Which of P, Q, G, T1 and T2 are needed: 6 electrons in 5 orbitals of the molecule NC(F)=C=S with its N–H7 bond stretched to 1.20 Å

The molecule C₂H₂FNS (SMILES NC(F)=C=S, with its heavy atoms numbered from the left), with its N–H7 bond stretched from 1.01 to 1.20 Å. Bond lengths in Å: N–C2 1.39; C2–C4 1.31. We keep 6 electrons in 5 localized RHF/6-31G orbitals, and freeze the other 40. Filled in the mean field: 1 = σ(N–C2), 2 = sp(N), 3 = π(C2–C4). Empty: 4 = π*(C2–C4), 5 = σ*(N–C2).

H = Σ h_pq E_pq + ½ Σ (pq|rs)(E_pq E_rs − δ_qr E_ps), where E_pq = a_p†a_q + b_p†b_q, and a and b annihilate up and down electrons. Our bounds are for this finite model, defined by these rounded integrals, with h_pq = h_qp, (pq|rs) = (qp|rs) = (rs|pq) and all others zero. Repulsion integrals under 5 were replaced by their mean field. All energies are in millihartree.
h11 = −3473, h22 = −2716, h33 = −2189, h44 = −1902, h55 = −2353, h12 = −139, h13 = 22, h14 = 9, h15 = −125, h23 = 143, h24 = −103, h25 = −86, h34 = −300, h45 = −2
(11|11) = 763, (11|22) = 526, (11|33) = 369, (11|44) = 407, (11|55) = 699, (22|22) = 687, (22|33) = 257, (22|44) = 295, (22|55) = 523, (33|33) = 483, (33|44) = 462, (33|55) = 378, (44|44) = 469, (44|55) = 419, (55|55) = 691
(12|12) = 41, (13|13) = 15, (14|14) = 19, (15|15) = 172, (23|23) = 7, (24|24) = 33, (25|25) = 30, (34|34) = 133, (35|35) = 15, (45|45) = 26
(11|12) = 11, (11|15) = 32, (11|23) = −32, (11|24) = 28, (11|25) = 28, (11|34) = 110, (22|12) = 40, (22|13) = −7, (22|15) = 126, (22|23) = −12, (22|24) = 98, (22|25) = 13, (22|34) = 53, (22|45) = 8, (33|15) = −74, (33|24) = −43, (33|25) = 15, (33|34) = −11, (44|15) = −72, (44|24) = −34, (44|25) = 16, (44|34) = 15, (55|12) = 8, (55|15) = 23, (55|23) = −28, (55|24) = 30, (55|25) = 22, (55|34) = 113
(12|13) = −13, (12|14) = −7, (12|15) = 13, (12|24) = 9, (12|25) = 24, (12|35) = 9, (12|45) = 19, (13|14) = 15, (13|35) = −14, (13|45) = −18, (14|25) = 8, (14|35) = −16, (14|45) = −19, (15|23) = 7, (15|24) = 50, (15|25) = −6, (15|34) = −36, (23|34) = −28, (24|34) = 7, (25|34) = 6, (35|45) = 18

We want the energy E of the lowest singlet to within 0.3. In which order should the standard conditions be added, and which make others redundant? The variational 2-RDM (two-electron reduced density matrix) lower bound, or bootstrap, is a semidefinite program. Its unknowns are the one- and two-body moments (expectation values), and it minimizes ⟨H⟩ under conditions that the true state meets. The moments that it finds, the minimizer, need not be those of any state. They can be taken real, and averaged over spin rotations. They obey the sum rules ⟨N⟩ = 6, ⟨E_pq N⟩ = 6⟨E_pq⟩ and ⟨S²⟩ = 0, with ⟨b_p†a_q S₊⟩ = 0 since S₊ = Σ a_p†b_p annihilates a singlet. The usual conditions are ⟨O†O⟩ ≥ 0 for every O that removes two electrons (the P condition), adds two (Q) or moves one (G), and each splits into a singlet and a triplet block by the spin of O. We start with P alone. We leave aside doublet T2, which is by far the largest block. At each step we try several further conditions, and keep the cheapest that meets the target, or else the cheapest that gains at least three quarters as much as the best.

For orbital 1, say, α1 = a1†a1, β1 = b1†b1, α1′ = 1 − α1, n1 = E11, m1 = 2 − n1, S1 is its spin, and z1, s1 and d1 project on zero, single and double occupation. A configuration lists the number of electrons in each orbital. The upper bound comes from a trial state, here the lowest singlet eigenvector, at −10384.667. Its main configurations, with their weights rounded down, are 22200 96.1%, 22020 2.5%, 02202 0.54%, 11211 0.25%, 21120 0.15%, 12111 0.12%. Numbers are computed in floating point unless they are called proved. Proved bounds are rounded outwards. Unproved energies and gains can be off by 1 in their last digit, as we round them so that they add up. Working uses the printed numbers, an expectation value given without working uses the unrounded moments, and a 0 may be a small number rounded.

Step 1. P alone gives −12277.562, which leaves a gap of 1892.895. We show a few of the moments, rounded, in units of 10⁻³. We mostly pick ones that differ a lot from the trial state's, or that a test below depends on.
moment | meaning | trial state | minimizer
m2 | holes in sp(N) | 7 | 1714
z1 | σ(N–C2) empty | 6 | −1476
z3 | π(C2–C4) empty | 26 | −1791
m1m3 | holes in σ(N–C2) times holes in π(C2–C4) | 2 | 4893
S1·S3 | spin correlation of σ(N–C2) and π(C2–C4) | −1 | −1707
E43 | an electron from π(C2–C4) to π*(C2–C4) | 14 | −709
E51 | an electron from σ(N–C2) to σ*(N–C2) | 2 | 741
Against the trial state, the minimizer changes the terms of H that move no electrons by −767.81. Among the others, it saves most on moving an electron from σ(N–C2) to σ*(N–C2) (−714.53), then an electron from π(C2–C4) to π*(C2–C4) (−310.58), then an electron from σ(N–C2) to sp(N) (−229.12).

To find the numbered tests, we scan thousands of simple inequalities at the minimizer, and pick a few that it breaks, favouring short ones with a large estimated gain.

(1) This tests the spins and occupations of σ(N–C2) and π(C2–C4) with the G operators u = a1†a3 and v = b1†b3.
⟨u†u⟩ = ⟨α1′α3⟩ = ⟨½ m1 − ¼ m1m3 − ⅓ S1·S3⟩ = ½(−488) − ¼(4893) − ⅓(−1707) ≈ −898, which is already impossible
⟨v†v⟩ = ⟨β1′β3⟩ = ⟨½ m1 − ¼ m1m3 − ⅓ S1·S3⟩ = ½(−488) − ¼(4893) − ⅓(−1707) ≈ −898, which is already impossible
⟨u†v⟩ = ⟨a1†b3†b1a3⟩ = ⟨−⅔ S1·S3⟩ = −⅔(−1707) = 1138
For O = u − v, ⟨O†O⟩ = −898 + (−898) − 2(1138) = −4072, which is impossible. The trial state gives 13.8.

(2) This tests a diagonal element of Q on π(C2–C4), with u = a3†b3†.
⟨u†u⟩ = ⟨α3′β3′⟩ = ⟨z3⟩ = −1791, which is impossible. The trial state gives 25.8.

Erdahl's T1 condition is ⟨O†O + OO†⟩ ≥ 0 for any sum O of products of three annihilators. The three-body terms cancel. T2 is like T1, but for products of a creator followed by two annihilators. Doublet or quartet limits O to that spin.
A condition's cost is its number of Lagrange multipliers: one for an equation or inequality, and r(r + 1)/2 for each spin block with r rows, which makes 1000 for P, Q and G. Its least eigenvalue is that of its matrix at the current minimizer, in the moments' units, with a row for each distinct product of operators. Its gain is the rise in the bound when we add it and solve again.
condition | cost | least eigenvalue | gain
singlet Q | 120 | −1987 | 1569.251
triplet Q | 55 | −500 | 905.289
singlet G | 325 | −5963 | 1875.696
triplet G | 325 | −2982 | 1681.647
doublet T1 | 820 | −1992 | 1736.980
quartet T1 | 55 | −500 | 905.289
quartet T2 | 1275 | −2984 | 1873.274
We keep singlet Q, and the gap falls to 323.644.

Step 2.
moment | meaning | trial state | minimizer
m2 | holes in sp(N) | 7 | 235
n4 | electrons in π*(C2–C4) | 61 | 326
E51 | an electron from σ(N–C2) to σ*(N–C2) | 2 | 62
E51m3 | an electron from σ(N–C2) to σ*(N–C2), times holes in π(C2–C4) | 0 | −778
E53E31 | electrons from π(C2–C4) to σ*(N–C2) and from σ(N–C2) to π(C2–C4) | 0 | −780
With K = n4 + n5 electrons excited, ⟨K(K − 1)⟩/⟨K⟩ would be 1 for double excitations alone. It is 1.02 in the trial state and 1.18 in the minimizer, whose excitations come in larger bunches.

(3) This tests the amplitude for moving an electron from σ(N–C2) to σ*(N–C2) with the G operators u = a1†a5, v = α3′ and w = α4.
⟨u†u⟩ = ⟨α1′α5⟩ = ⟨¼ m1n5 − ⅓ S1·S5⟩ = ¼(378) − ⅓(−59) ≈ 114
⟨v†v⟩ = ⟨α3′⟩ = ⟨½ m3⟩ = ½(248) = 124
⟨w†w⟩ = ⟨α4⟩ = ⟨½ n4⟩ = ½(326) = 163
⟨u†v⟩ = ⟨a5†a1α3′⟩ = ⟨⅙ E51m3 + ⅙ E53E31⟩ = ⅙(−778) + ⅙(−780) ≈ −260
⟨u†w⟩ = ⟨a5†a1α4⟩ = ⟨⅙ E51n4 − ⅙ E41E54⟩ = ⅙(235) − ⅙(−135) ≈ 62
⟨v†w⟩ = ⟨α3′α4⟩ = ⟨¼ m3n4 − ⅓ S3·S4⟩ = ¼(567) − ⅓(−27) ≈ 151
For O = u + v − w, ⟨O†O⟩ = 114 + 124 + 163 + 2(−260) − 2(62) − 2(151) = −545, which is impossible. The trial state gives 9.7.

(4) This tests the amplitude for moving an electron from σ(N–C2) to σ*(N–C2) with the T1 operators u = a3a4a5, v = a1a3a4 and w = a2a3a5, writing (u,v) for ⟨u†v + vu†⟩.
(u,u) = ⟨α3α4α5 + α3′α4′α5′⟩ = ⟨½ m3 − ¼ m3n4 − ¼ m3n5 + ¼ n4n5 + ⅓ S3·S4 + ⅓ S3·S5 + ⅓ S4·S5⟩ = ½(248) − ¼(567) − ¼(39) + ¼(216) + ⅓(−27) + ⅓(−51) + ⅓(−56) ≈ −18.2, which is already impossible
(v,v) = ⟨α1α3α4 + α1′α3′α4′⟩ = ⟨½ n4 + ¼ m1m3 − ¼ m1n4 − ¼ m3n4 + ⅓ S1·S3 + ⅓ S1·S4 + ⅓ S3·S4⟩ = ½(326) + ¼(294) − ¼(42) − ¼(567) + ⅓(60) + ⅓(23) + ⅓(−27) ≈ 103
(w,w) = ⟨α2α3α5 + α2′α3′α5′⟩ = ⟨½ n5 + ¼ m2m3 − ¼ m2n5 − ¼ m3n5 + ⅓ S2·S3 + ⅓ S2·S5 + ⅓ S3·S5⟩ = ½(240) + ¼(−53) − ¼(109) − ¼(39) + ⅓(−81) + ⅓(39) + ⅓(−51) ≈ 39
(u,v) = ⟨−a5†a1α3′ + a5†a1α4⟩ = ⟨−⅙ E51m3 + ⅙ E51n4 − ⅙ E53E31 − ⅙ E41E54⟩ = −⅙(−778) + ⅙(235) − ⅙(−780) − ⅙(−135) ≈ 321
(u,w) = ⟨a4†a2α3′ − a4†a2α5⟩ = ⟨⅙ E42m3 − ⅙ E42n5 + ⅙ E43E32 + ⅙ E52E45⟩ = ⅙(−474) − ⅙(151) + ⅙(−430) + ⅙(−199) = −209
(v,w) = ⟨a2†a5†a4a1⟩ = ⟨⅙ E21E54 − ⅙ E51E24⟩ = ⅙(−239) − ⅙(248) ≈ −81
For O = 4u − 3v + 2w, (O,O) = 16(−18.2) + 9(103) + 4(39) − 24(321) + 16(−209) − 12(−81) ≈ −9284, which is impossible. The trial state gives 66.

condition | cost | least eigenvalue | gain
triplet Q | 55 | −366 | 284.599
singlet G | 325 | −882 | 317.148
triplet G | 325 | −226 | 256.519
doublet T1 | 820 | −473 | 318.718
quartet T1 | 55 | −366 | 284.599
quartet T2 | 1275 | −543 | 319.605
We keep triplet Q, and the gap falls to 39.045.

Step 3.
moment | meaning | trial state | minimizer
m2 | holes in sp(N) | 7 | 43
m3 | holes in π(C2–C4) | 55 | 45
m1n5 | holes in σ(N–C2) times electrons in σ*(N–C2) | 27 | 78
n4n5 | electrons in π*(C2–C4) times electrons in σ*(N–C2) | 5 | 81
E51E42 | electrons from σ(N–C2) to σ*(N–C2) and from sp(N) to π*(C2–C4) | −97 | −444
⟨K(K − 1)⟩/⟨K⟩ is 2.17, against 1.02 in the trial state.

(5) This tests the amplitude for moving two electrons from σ(N–C2) and sp(N) to π*(C2–C4) and σ*(N–C2) with the T1 operators u = a1a3b5, v = b1a2a5 and w = a4a5b5.
(u,u) = ⟨α1α3β5 + α1′α3′β5′⟩ = ⟨½ n5 + ¼ m1m3 − ¼ m1n5 − ¼ m3n5 + ⅓ S1·S3 − ⅓ S1·S5 − ⅓ S3·S5⟩ = ½(40) + ¼(25) − ¼(78) − ¼(39) + ⅓(0) − ⅓(0) − ⅓(9) = −6, which is already impossible
(v,v) = ⟨β1α2α5 + β1′α2′α5′⟩ = ⟨½ n5 + ¼ m1m2 − ¼ m1n5 − ¼ m2n5 − ⅓ S1·S2 − ⅓ S1·S5 + ⅓ S2·S5⟩ = ½(40) + ¼(53) − ¼(78) − ¼(52) − ⅓(0) − ⅓(0) + ⅓(−2) ≈ 0.1
(w,w) = ⟨α4α5β5 + α4′α5′β5′⟩ = ⟨1 − ½ n4 − n5 + d5 + ½ n4n5⟩ = 1000 − ½(88) − 40 + 24 + ½(81) = 980.5
(u,v) = 0
(u,w) = ⟨a4†a5†a3a1⟩ = ⟨⅙ E41E53 − ⅙ E51E43⟩ = ⅙(−156) − ⅙(309) = −77.5
(v,w) = ⟨a4†b5†b1a2⟩ = ⟨⅙ E41E52 + ⅓ E51E42⟩ = ⅙(223) + ⅓(−444) ≈ −111
For O = 8u + 8v + w, (O,O) = 64(−6) + 64(0.1) + 980.5 + 128(0) + 16(−77.5) + 16(−111) ≈ −2413, which is impossible. The trial state gives 699.

(6) The spin of π(C2–C4) can't pair fully with σ(N–C2) and sp(N) at once. They have spin j ≤ 1, and its product with a spin ½ is at least −(j + 1)/2. So S3·(S1 + S2) ≥ −s3.
⟨s3 + S1·S3 + S2·S3⟩ = −12 + 0 + 0 = −12, which is impossible. The trial state gives 1.

condition | cost | least eigenvalue | gain
singlet G | 325 | −127 | 36.059
triplet G | 325 | −14 | 4.208
doublet T1 | 820 | −52 | 34.281
quartet T1 | 55 | 0 | 0.000
quartet T2 | 1275 | −58 | 35.158
The last addition has cut the gain of triplet G from 256.519 to 4.208. We keep singlet G, and the gap falls to 2.986.

Step 4. The unit is now 10⁻⁴.
moment | meaning | trial state | minimizer
m1m3 | holes in σ(N–C2) times holes in π(C2–C4) | 20 | 180
m3n5 | holes in π(C2–C4) times electrons in σ*(N–C2) | 22 | 211
E51² | a pair from σ(N–C2) to σ*(N–C2) | −1489 | −1705
E31E12 | electrons from σ(N–C2) to π(C2–C4) and from sp(N) to σ(N–C2) | −9 | −42
E41E53 | electrons from σ(N–C2) to π*(C2–C4) and from π(C2–C4) to σ*(N–C2) | 201 | 985
Against the trial state, the minimizer changes the terms of H that move no electrons by +2.96. Among the others, it saves most on moving a pair from σ(N–C2) to σ*(N–C2) (−3.72), then two electrons from σ(N–C2) and π(C2–C4) to π*(C2–C4) and σ*(N–C2) (−2.48).
⟨K(K − 1)⟩/⟨K⟩ is 1.50, against 1.02 in the trial state.

(7) This tests the amplitude for moving two electrons from σ(N–C2) and π(C2–C4) to π*(C2–C4) and σ*(N–C2) with the T1 operators u = a1b3a5 and v = a4a5b5.
(u,u) = ⟨α1β3α5 + α1′β3′α5′⟩ = ⟨½ n5 + ¼ m1m3 − ¼ m1n5 − ¼ m3n5 − ⅓ S1·S3 + ⅓ S1·S5 − ⅓ S3·S5⟩ = ½(183) + ¼(180) − ¼(323) − ¼(211) − ⅓(−10) + ⅓(−20) − ⅓(24) ≈ −8.3, which is already impossible
(v,v) = ⟨α4α5β5 + α4′α5′β5′⟩ = ⟨1 − ½ n4 − n5 + d5 + ½ n4n5⟩ = 10000 − ½(597) − 183 + 82 + ½(219) = 9710
(u,v) = ⟨−a4†b5†b3a1⟩ = ⟨−⅓ E41E53 − ⅙ E51E43⟩ = −⅓(985) − ⅙(467) ≈ −406
For O = 20u + v, (O,O) = 400(−8.3) + 9710 + 40(−406) = −9850, which is impossible. The trial state gives 7170.

(8) This tests the amplitude for moving an electron from sp(N) to π(C2–C4) with the T2 operators u = b3†a2a3, v = b1†a1a3 and w = b4†a2a4.
(u,u) = ⟨α2α3β3′ + α2′α3′β3⟩ = ⟨½ m3 − z3 + ⅔ S2·S3⟩ = ½(538) − 263 + ⅔(−12) = −2, which is already impossible
(v,v) = ⟨α1β1′α3 + α1′β1α3′⟩ = ⟨½ m1 − z1 + ⅔ S1·S3⟩ = ½(175) − 75 + ⅔(−10) ≈ 5.8
(w,w) = ⟨α2α4β4′ + α2′α4′β4⟩ = ⟨½ n4 − d4 + ⅔ S2·S4⟩ = ½(597) − 285 + ⅔(−10) ≈ 6.8
(u,v) = ⟨−a1†b3†b1a2⟩ = ⟨⅙ E32m1 − ⅓ E31E12⟩ = ⅙(4) − ⅓(−42) ≈ 14.7
(u,w) = ⟨−a3†b4†b3a4⟩ = ⟨⅔ S3·S4⟩ = ⅔(−12) = −8
(v,w) = 0
For O = 3u − 2v + 2w, (O,O) = 9(−2) + 4(5.8) + 4(6.8) − 12(14.7) + 12(−8) − 8(0) = −240, which is impossible. The trial state gives 56.

condition | cost | least eigenvalue | gain
triplet G | 325 | −93 | 1.456
doublet T1 | 820 | −88 | 2.732
quartet T1 | 55 | 0 | 0.000
quartet T2 | 1275 | −92 | 2.848
We keep doublet T1, and the gap falls to 0.254.

That meets the target. Have later blocks made earlier ones redundant? We try without each, as long as one of P, Q and G stays whole to keep the moments bounded.
without | cost saved | gap
singlet P | 120 | 0.259
triplet P | 55 | 0.254
singlet Q | 120 | 2.593
triplet Q | 55 | 0.255
singlet G | 325 | 4.764
doublet T1 | 820 | 2.986
We drop singlet P, the most costly that the target can spare.

without | cost saved | gap
triplet P | 55 | 0.259
singlet G | 325 | 5.067
doublet T1 | 820 | 4.264
We drop triplet P.

without | cost saved | gap
singlet G | 325 | 5.067
doublet T1 | 820 | 4.264
The target needs each of these.

T2′ extends T2 by letting each of its two squares add its own single annihilators, on any of the same orbitals, to O.
We are left with singlet Q, triplet Q, singlet G and doublet T1, which cost 1320 and leave 0.259. For comparison, P, Q and G leave 1.530, and all nine blocks leave 0.121. Adding all of T2′ to those, at a cost of 10455, would leave 0.008.

For the conditions that we kept, the Lagrange multipliers write H as a constant plus terms with nonnegative expectation values (a sum-of-squares certificate, too long to print). Rounding them and the trial state, checking in exact arithmetic and rounding the result outwards proves −10384.927 ≤ E ≤ −10384.667.
Evaluating the certificate in the trial state shows where the remaining gap is, rounded so as to add up: 0.042 in singlet Q, 0.001 in triplet Q, 0.104 in singlet G and 0.112 in doublet T1.